Bound states of a network with four attractive vertices and one lead

The wires are CD, EG, GI of length 1; AC, CF, DJ of length 2; AB, CE, FH, GJ of length 3. A half-infinite lead starts at D. A continuous ψ has the energy ∫ψ′² + Σαψ(vertex)², with α = −1 at C, D, G and J; α = 0 at I; α = 1 at H; α = 2 at A, B and E; α = 3 at F. Count the levels λ = −κ² below the continuum, and bound them.

Bounds on λ and κ are rounded outwards (lower ones down, upper ones up), and for the supersolution κ coth κℓ is rounded down and κ/sinh κℓ up. Percentages and factors come from the printed bounds, and are rounded up.

For given vertex values, named after the vertices, the least energy is approached with ψ linear on the wires and nearly constant on the leads:

17A²/6 + 7B²/3 + 4C²/3 + D²/2 + 10E²/3 + 23F²/6 + 4G²/3 + 4H²/3 + I² − J²/6 − 2AB/3 − AC − 2CD − 2CE/3 − CF − DJ − 2EG − 2FH/3 − 2GI − 2GJ/3
= (7/3)(B − A/7)² + (39/14)(A − 7C/39)² + (4/3)(H − F/4)² + (15/4)(F − 2C/15)² + (I − G)² + (153/130)(C − 130D/153 − 130E/459)² − (107/306)(D + 260E/321 + 153J/107)² + (3340/963)(E − 963G/3340 + 39J/334)² + (451/10020)(G − 2170J/451)² − (244/451)J².

With two negative squares, there are exactly two negative levels.

Cutting every wire at its midpoint lowers all levels, and forcing ψ = 0 at a vertex's neighbours raises the lowest. Either way, each attractive vertex is left at the centre of a star, whose κ solves one equation.

vertex | cut star | pinned star
C | κ[tanh(κ/2) + 2 tanh(κ) + tanh(3κ/2)] = 1, κ ≤ 0.53 | unbound: Σ1/ℓ = 7/3 ≥ 1
D | κ[1 + tanh(κ/2) + tanh(κ)] = 1, κ ≤ 0.562 | unbound: Σ1/ℓ = 3/2 ≥ 1
G | κ[2 tanh(κ/2) + tanh(3κ/2)] = 1, κ ≤ 0.693 | unbound: Σ1/ℓ = 7/3 ≥ 1
J | κ[tanh(κ) + tanh(3κ/2)] = 1, κ ≤ 0.714 | κ[coth(2κ) + coth(3κ)] = 1, κ ≥ 0.323

So −0.510 ≤ λ₁ ≤ −0.104.

For given vertex values, the least energy plus κ²∫ψ² is a quadratic form. Its matrix Q has the diagonal α + κ×(leads) + Σκ coth κℓ and the off-diagonals −κ/sinh κℓ. At κ = 0.55, (κ coth κℓ, κ/sinh κℓ) is (1.098, 0.952) for ℓ = 1; (0.687, 0.412) for ℓ = 2; (0.592, 0.220) for ℓ = 3. Rounded down and applied to (4, 1, 27, 52, 11, 3, 36, 1, 32, 106), Q gives

A: 3.279×4 − 0.220×1 − 0.412×27 = 1.772
B: 2.592×1 − 0.220×4 = 1.712
C: 2.064×27 − 0.412×(4 + 3) − 0.952×52 − 0.220×11 = 0.92
D: 1.335×52 − 0.952×27 − 0.412×106 = 0.044
E: 3.690×11 − 0.220×27 − 0.952×36 = 0.378
F: 4.279×3 − 0.412×27 − 0.220×1 = 1.493
G: 1.788×36 − 0.952×(11 + 32) − 0.220×106 = 0.112
H: 1.592×1 − 0.220×3 = 0.932
I: 1.098×32 − 0.952×36 = 0.864
J: 0.279×106 − 0.412×52 − 0.220×36 = 0.23

Such a positive vector with no negative row (a supersolution) makes Q positive semidefinite, so λ₁ ≥ −0.3025. In general Q has one negative pivot for each level below −κ². Take the pivots from A to J.

At κ = 0.547 they are 3.27, 2.57, 2.01, 0.878, 3.65, 4.15, 1.54, 1.58, 0.508, 0.0017, and at 0.546 the negative one is J's −0.0012, so −0.2993 ≤ λ₁ ≤ −0.2981.
At κ = 0.0558 they are 2.84, 2.30, 1.25, −0.239, 3.54, 4.28, 1.05, 1.31, 0.054, 8.9×10⁻⁵, and at 0.0557 the negative ones are D's −0.24 and J's −0.0011, so −0.003114 ≤ λ₂ ≤ −0.003102.

Against those upper bounds, κ² of the deepest cut stars overstates the binding energies by at most 72% and a factor of 155, and the supersolution, with κ set just above the numerical ground state's, overstates the first by at most 1.5%.